Temple's inequality by Wick ordering in two dimensions

(a) A particle in two dimensions has H = −∇² + V with V = x⁴/5 + y⁴/2 + x²y/5 + 4x² + 4y² (ħ²/2m = 1). E₀ is its lowest energy. Enclose E₀ from the mean and variance of H in a Gaussian.
(b) As in (a), with V = x⁴/2 + y⁴/2 + x²y/5 + 4x² + 4y².
(c) As in (a), with V = x⁴ + y⁴/2 + x²y/5 + 4x² + 4y².

Bounds are rounded outwards (lower ones down, upper ones up), and energy variances are rounded up. Gaps and percentages come from the rounded numbers as printed.

(a) The ground state is unchanged by every reversal of coordinates that keeps V; let E₁ be the next such level. With V₀ = 4x² + 4y²,
  V − V₀ = (1/5)(x² + y/2)² + (1/2)(y² − 1/2)² + 9y²/20 − 1/8
V₀'s first such excited state is the one that grows as y times its Gaussian, at 2 + 2 + 4 = 8, so E₁ ≥ 8 − 1/8 = 63/8 = ρ. If E₁ ≥ ρ, then (H − E₀)(H − ρ) ≥ 0, so a state of mean energy η < ρ and variance σ² gives Temple's bounds η − σ²/(ρ − η) ≤ E₀ ≤ η.

If a Gaussian φ² gives x the variance α, the Wick powers :x²: = x² − α, :x³: = x³ − 3αx and :x⁴: = x⁴ − 6αx² + 3α² are orthogonal, with ⟨(:xⁿ:)²⟩ = n!αⁿ. Mixed powers are their products. In them, the constant term of Hφ/φ is η and the rest gives σ².

Take φ = e^(−x² − y²), with variances (1/4, 1/4). Then
  Hφ/φ = x⁴/5 + y⁴/2 + x²y/5 + 4
    = (1/5):x⁴: + (1/2):y⁴: + (1/5):x²y: + (3/10):x²: + (3/4):y²: + (1/20):y: + 661/160
  σ² = (1/5)²(3/32) + (1/2)²(3/32) + (1/5)²(1/32) + (3/10)²(1/8) + (3/4)²(1/8) + (1/20)²(1/4) ≤ 0.111
with 63% of that from :y²:. So η = 661/160 and E₀ ≥ 661/160 − 0.111/(63/8 − 661/160) > 4.1016.

So 4.1016 ≤ E₀ ≤ 4.1313, a gap of 0.72% of the zero-point energy. Numerically (uncertified) E₀ ≈ 4.12119. On the same scale the lower bound misses it by 0.48%, and the upper by 0.25%.

(b) With V₀ = 4x² + 4y²,
  V − V₀ = (1/2)(x² + y/5)² + (1/2)(y² − 1/2)² + 12y²/25 − 1/8
V₀'s first such excited state is the one that grows as y times its Gaussian, at 2 + 2 + 4 = 8, so E₁ ≥ 8 − 1/8 = 63/8 = ρ.

Take φ = e^(−x² − y²), with variances (1/4, 1/4). Then
  Hφ/φ = x⁴/2 + y⁴/2 + x²y/5 + 4
    = (1/2):x⁴: + (1/2):y⁴: + (1/5):x²y: + (3/4):x²: + (3/4):y²: + (1/20):y: + 67/16
  σ² = (1/2)²(3/32) + (1/2)²(3/32) + (1/5)²(1/32) + (3/4)²(1/8) + (3/4)²(1/8) + (1/20)²(1/4) ≤ 0.19
with 37% of that from :x²:. So η = 67/16 and E₀ ≥ 67/16 − 0.19/(63/8 − 67/16) = 97609/23600 > 4.1359.

Take φ = e^(−13x²/12 − 13y²/12), with variances (3/13, 3/13). Then
  Hφ/φ = x⁴/2 + y⁴/2 + x²y/5 − 25x²/36 − 25y²/36 + 13/3
    = (1/2):x⁴: + (1/2):y⁴: + (1/5):x²y: − (1/468):x²: − (1/468):y²: + (3/65):y: + 4231/1014
  σ² = (1/2)²(1944/28561) + (1/2)²(1944/28561) + (1/5)²(54/2197) + (1/468)²(18/169) + (1/468)²(18/169) + (3/65)²(3/13) ≤ 0.0356
with 48% of that from :x⁴:. So η = 4231/1014 and E₀ ≥ 4231/1014 − 0.0356/(63/8 − 4231/1014) > 4.1629.

So 4.1629 ≤ E₀ ≤ 4.1726, a gap of 0.23% of the zero-point energy. Numerically (uncertified) E₀ ≈ 4.17060. On the same scale the lower bounds 4.1359 and 4.1629 miss it by 0.83% and 0.18%, and the upper bounds 4.1875 and 4.1726 by 0.41% and 0.048%.

(c) With V₀ = 4x² + 4y²,
  V − V₀ = (x² + y/10)² + (1/2)(y² − 1/2)² + 49y²/100 − 1/8
V₀'s first such excited state is the one that grows as y times its Gaussian, at 2 + 2 + 4 = 8, so E₁ ≥ 8 − 1/8 = 63/8 = ρ.

Take φ = e^(−5x²/4 − y²), with variances (1/5, 1/4). Then
  Hφ/φ = x⁴ + y⁴/2 + x²y/5 − 9x²/4 + 9/2
    = :x⁴: + (1/2):y⁴: + (1/5):x²y: − (21/20):x²: + (3/4):y²: + (1/25):y: + 3411/800
  σ² = (24/625) + (1/2)²(3/32) + (1/5)²(1/50) + (21/20)²(2/25) + (3/4)²(1/8) + (1/25)²(1/4) ≤ 0.222
with 40% of that from :x²:. So η = 3411/800 and E₀ ≥ 3411/800 − 0.222/(63/8 − 3411/800) > 4.2022.

Take φ = e^(−7x²/6 − 9y²/8), with variances (3/14, 2/9). Then
  Hφ/φ = x⁴ + y⁴/2 + x²y/5 − 13x²/9 − 17y²/16 + 55/12
    = :x⁴: + (1/2):y⁴: + (1/5):x²y: − (10/63):x²: − (19/48):y²: + (3/70):y: + 44977/10584
  σ² = (243/4802) + (1/2)²(128/2187) + (1/5)²(1/49) + (10/63)²(9/98) + (19/48)²(8/81) + (3/70)²(2/9) ≤ 0.0843
with 60% of that from :x⁴:. So η = 44977/10584 and E₀ ≥ 44977/10584 − 0.0843/(63/8 − 44977/10584) > 4.2262.

So 4.2262 ≤ E₀ ≤ 4.2496, a gap of 0.55% of the zero-point energy. Numerically (uncertified) E₀ ≈ 4.24405. On the same scale the lower bounds 4.2022 and 4.2262 miss it by 0.99% and 0.42%, and the upper bounds 4.2638 and 4.2496 by 0.47% and 0.13%.